Where Temple's bound loses for ¹Σ⁺, ³Σ⁺ and ³Π in LiH₃⁴⁺ (line, R = 2.5 bohr)

Two electrons move in the continuum around fixed nuclei: Li, H(1), H(2) and H(3) lie on a line in that order, with spacing R, where R = 2.5. In atomic units Ĥ = h₁ + h₂ + 1/r₁₂, with h = −∇²/2 − 3/r_Li − 1/r_H(1) − 1/r_H(2) − 1/r_H(3). Energies omit the nuclear repulsion, 2·1/2.5 + 3/2.5 + 1/5 + 3/5 + 3/7.5 = 3.2. The point group is C∞v, of whose rotations about the z axis only multiples of 45° are used to sort the states. In each of the sectors ¹Σ⁺ (totally symmetric), ³Σ⁺ and ³Π (transforming like x), the levels are E₀ ≤ E₁ ≤ …, with each multiplet counted once. How is a trial function's residual spread over kinetic energy, and what does weighting it gain?

Bounds are rounded outwards (lower ones and ρ down, upper ones up), and gaps and percentages come from the printed numbers. Gaps, w and w·m are rounded up, and shares of ‖r‖² down.

Certified lower bounds on the levels of h include −5.251 (1σ), −2.325 (2σ), −1.892 (3σ), −1.841 (1π), −1.699 (4σ), −1.361 (2π) and −1.097 (3π). Their sums bound the levels of Ĥ, as the repulsion is positive. Bazley's projection, 1/r₁₂ ≥ (Q r₁₂ Q)⁻¹ with Q spanned by the pairs of 39 orbitals, restores part of it:

sector | some low configurations without repulsion | Bazley's E₀ ≥ | Bazley's E₁ ≥
¹Σ⁺ | (1σ)² −10.502, 1σ 2σ −7.576, 1σ 3σ −7.143 | −8.927 | −7.130
³Σ⁺ | 1σ 2σ −7.576, 1σ 3σ −7.143, 1σ 4σ −6.950 | −7.144 | −6.877
³Π | 1σ 1π −7.092, 1σ 2π −6.612, 1σ 3π −6.348 | −6.510 | −6.296

For a normalized ψ of K symmetrized correlated Gaussians, λ = ⟨Ĥ⟩ is an upper bound and r = (Ĥ − λ)ψ is the residual. If λ < ρ ≤ E₁, then (Ĥ − E₀)(Ĥ − ρ) ≥ 0, which gives Temple's E₀ ≥ λ − ‖r‖²/(ρ − λ). Even with half its kinetic energy, h is certified to stay above −11.8. So with T the electrons' kinetic energy and any s > 0, Ĥ + c ≥ (T + s)/2 for c = 23.6 + s/2. Dividing the product by Ĥ + c discounts the residual's short wavelengths, and gives the weighted bound E₀ ≥ λ − μ(ρ + c)/(ρ − λ) for a certified μ ≥ 2⟨r|(T + s)⁻¹|r⟩. Both norms are rounded up far enough to cover the rounding of λ.

Both norms come from m(t) = ⟨r|exp(−tT)|r⟩, in which kinetic energies above about 1/t are damped: ‖r‖² = m(0), and μ must be at least 2∫exp(−st)m(t)dt over t > 0. That integrand is convex, so trapezoids overestimate it, and any μ ≥ Σ w·m will do. The weight w is exp(−st) times the lengths of the intervals beside t, with 2/s for the unbounded one. Each sector's first table has m for several bases, and that sum for the largest, all rounded up. Its second compares some smaller bases' gaps with their error, estimated by the height δ of their λ above the best one.

¹Σ⁺ has ρ = −7.13, s = 5 and c = 26.1:

t | m, K = 8 | m, K = 32 | m, K = 128 | w | w·m
0 | 12.3 | 1.97 | 0.393 | 2.00×10⁻⁷ | 7.86×10⁻⁸
2×10⁻⁷ | not computed | not computed | 0.0750 | 1.00×10⁻⁶ | 7.50×10⁻⁸
1×10⁻⁶ | not computed | not computed | 0.0123 | 4.80×10⁻⁶ | 5.91×10⁻⁸
5×10⁻⁶ | not computed | 0.418 | 0.00217 | 1.90×10⁻⁵ | 4.13×10⁻⁸
2×10⁻⁵ | not computed | 0.131 | 0.000659 | 9.50×10⁻⁵ | 6.27×10⁻⁸
0.0001 | 4.42 | 0.0427 | 0.000176 | 0.000480 | 8.45×10⁻⁸
0.0005 | 1.28 | 0.0138 | 4.90×10⁻⁵ | 0.00190 | 9.31×10⁻⁸
0.002 | 0.387 | 0.00377 | 1.51×10⁻⁵ | 0.00941 | 1.43×10⁻⁷
0.01 | 0.0819 | 0.000808 | 2.74×10⁻⁶ | 0.0457 | 1.26×10⁻⁷
0.05 | 0.0123 | 0.000158 | 3.66×10⁻⁷ | 0.148 | 5.42×10⁻⁸
0.2 | 0.00245 | 2.84×10⁻⁵ | 5.54×10⁻⁸ | 0.203 | 1.13×10⁻⁸

The sum is at most 8.29×10⁻⁷. With μ = 8.29×10⁻⁷ and λ = −8.75195503 the gap is 8.29×10⁻⁷·18.97/1.62195503 ≤ 0.00000970, against Temple's 0.393/1.62195503 ≤ 0.243. So E₀ ∈ [−8.75196473, −8.75195503].

K | λ | δ | ‖r‖² | μ | Temple gap/δ | weighted gap/δ
1 | −7.978 | 0.774 | 40.3 | 1.35 | 61 | 39
2 | −8.559 | 0.193 | 35.9 | 0.395 | 130 | 27
4 | −8.705 | 0.0470 | 23.0 | 0.107 | 311 | 27

³Σ⁺ has ρ = −6.877, s = 5 and c = 26.1:

t | m, K = 16 | m, K = 64 | m, K = 256 | w | w·m
0 | 7.56 | 1.71 | 0.331 | 1.00×10⁻⁶ | 3.31×10⁻⁷
1×10⁻⁶ | not computed | not computed | 0.0284 | 5.00×10⁻⁶ | 1.42×10⁻⁷
5×10⁻⁶ | not computed | not computed | 0.00819 | 1.90×10⁻⁵ | 1.56×10⁻⁷
2×10⁻⁵ | not computed | 0.268 | 0.00255 | 9.50×10⁻⁵ | 2.43×10⁻⁷
0.0001 | 2.75 | 0.102 | 0.000731 | 0.000480 | 3.51×10⁻⁷
0.0005 | 0.939 | 0.0318 | 0.000246 | 0.00190 | 4.68×10⁻⁷
0.002 | 0.373 | 0.0106 | 9.23×10⁻⁵ | 0.00941 | 8.69×10⁻⁷
0.01 | 0.113 | 0.00254 | 2.37×10⁻⁵ | 0.0457 | 1.09×10⁻⁶
0.05 | 0.0222 | 0.000488 | 4.08×10⁻⁶ | 0.148 | 6.04×10⁻⁷
0.2 | 0.00426 | 8.92×10⁻⁵ | 5.18×10⁻⁷ | 0.203 | 1.06×10⁻⁷

The sum is at most 4.36×10⁻⁶. With μ = 4.36×10⁻⁶ and λ = −7.124034 the gap is 4.36×10⁻⁶·19.223/0.247034 ≤ 0.000340, against Temple's 0.331/0.247034 ≤ 1.34. So E₀ ∈ [−7.124374, −7.124034].

K | λ | δ | ‖r‖² | μ | Temple gap/δ | weighted gap/δ
2 | −6.894 | 0.230 | 23.8 | 0.338 | 6087 | 1662
4 | −7.036 | 0.0880 | 16.9 | 0.0979 | 1208 | 135
8 | −7.086 | 0.0380 | 11.4 | 0.0499 | 1435 | 121
16 | −7.113 | 0.0110 | 7.56 | 0.0168 | 2912 | 124

³Π has ρ = −6.296, s = 5 and c = 26.1 (its Gaussians also reach ³Φ, which Bazley's bound puts above −6.011):

t | m, K = 16 | m, K = 64 | m, K = 256 | w | w·m
0 | 4.73 | 1.02 | 0.445 | 1.00×10⁻⁶ | 4.45×10⁻⁷
1×10⁻⁶ | not computed | not computed | 0.0904 | 5.00×10⁻⁶ | 4.52×10⁻⁷
5×10⁻⁶ | not computed | not computed | 0.0222 | 1.90×10⁻⁵ | 4.22×10⁻⁷
2×10⁻⁵ | not computed | 0.0937 | 0.00605 | 9.50×10⁻⁵ | 5.75×10⁻⁷
0.0001 | 0.936 | 0.0275 | 0.00181 | 0.000480 | 8.69×10⁻⁷
0.0005 | 0.305 | 0.00817 | 0.000558 | 0.00190 | 1.07×10⁻⁶
0.002 | 0.127 | 0.00364 | 0.000200 | 0.00941 | 1.89×10⁻⁶
0.01 | 0.0365 | 0.00125 | 6.75×10⁻⁵ | 0.0457 | 3.09×10⁻⁶
0.05 | 0.00907 | 0.000275 | 1.77×10⁻⁵ | 0.148 | 2.62×10⁻⁶
0.2 | 0.00232 | 5.61×10⁻⁵ | 3.50×10⁻⁶ | 0.203 | 7.11×10⁻⁷

The sum is at most 1.22×10⁻⁵. With μ = 1.22×10⁻⁵ and λ = −6.48506 the gap is 1.22×10⁻⁵·19.804/0.18906 ≤ 0.00128, against Temple's 0.445/0.18906 ≤ 2.36. So E₀ ∈ [−6.48634, −6.48506].

K | λ | δ | ‖r‖² | μ | Temple gap/δ | weighted gap/δ
4 | −6.420 | 0.0651 | 16.5 | 0.0888 | 2044 | 218
8 | −6.463 | 0.0221 | 7.38 | 0.0247 | 2000 | 133

At most 2.72 m(t) of ‖r‖² can lie at kinetic energies T < 1/t, so the rest lies higher. That share is shown for the largest basis, using a lower bound on its ‖r‖². The table also gives the factors by which the error and the two norms fall as K grows, and the enclosure's width relative to the ionization energy (the ion's ground energy, from a separate trial function, less this level's upper bound: −5.235 + 8.751 = 3.516 for ¹Σ⁺, −5.235 + 7.124 = 1.889 for ³Σ⁺, −5.235 + 6.485 = 1.250 for ³Π).

sector | share of ‖r‖² | K | δ falls by | μ by | ‖r‖² by | width | seconds for the largest basis
¹Σ⁺ | 1 − 2.72·0.0123/0.391 ≥ 91% at T > 1000000 | 1 → 4 | 16 | 13 | 1.8 | 0.00028% | 14
³Σ⁺ | 1 − 2.72·0.0284/0.330 ≥ 76% at T > 1000000 | 4 → 16 | 8.0 | 5.8 | 2.2 | 0.018% | 54
³Π | 1 − 2.72·0.0222/0.443 ≥ 86% at T > 200000 | 4 → 8 | 2.9 | 3.6 | 2.2 | 0.10% | 85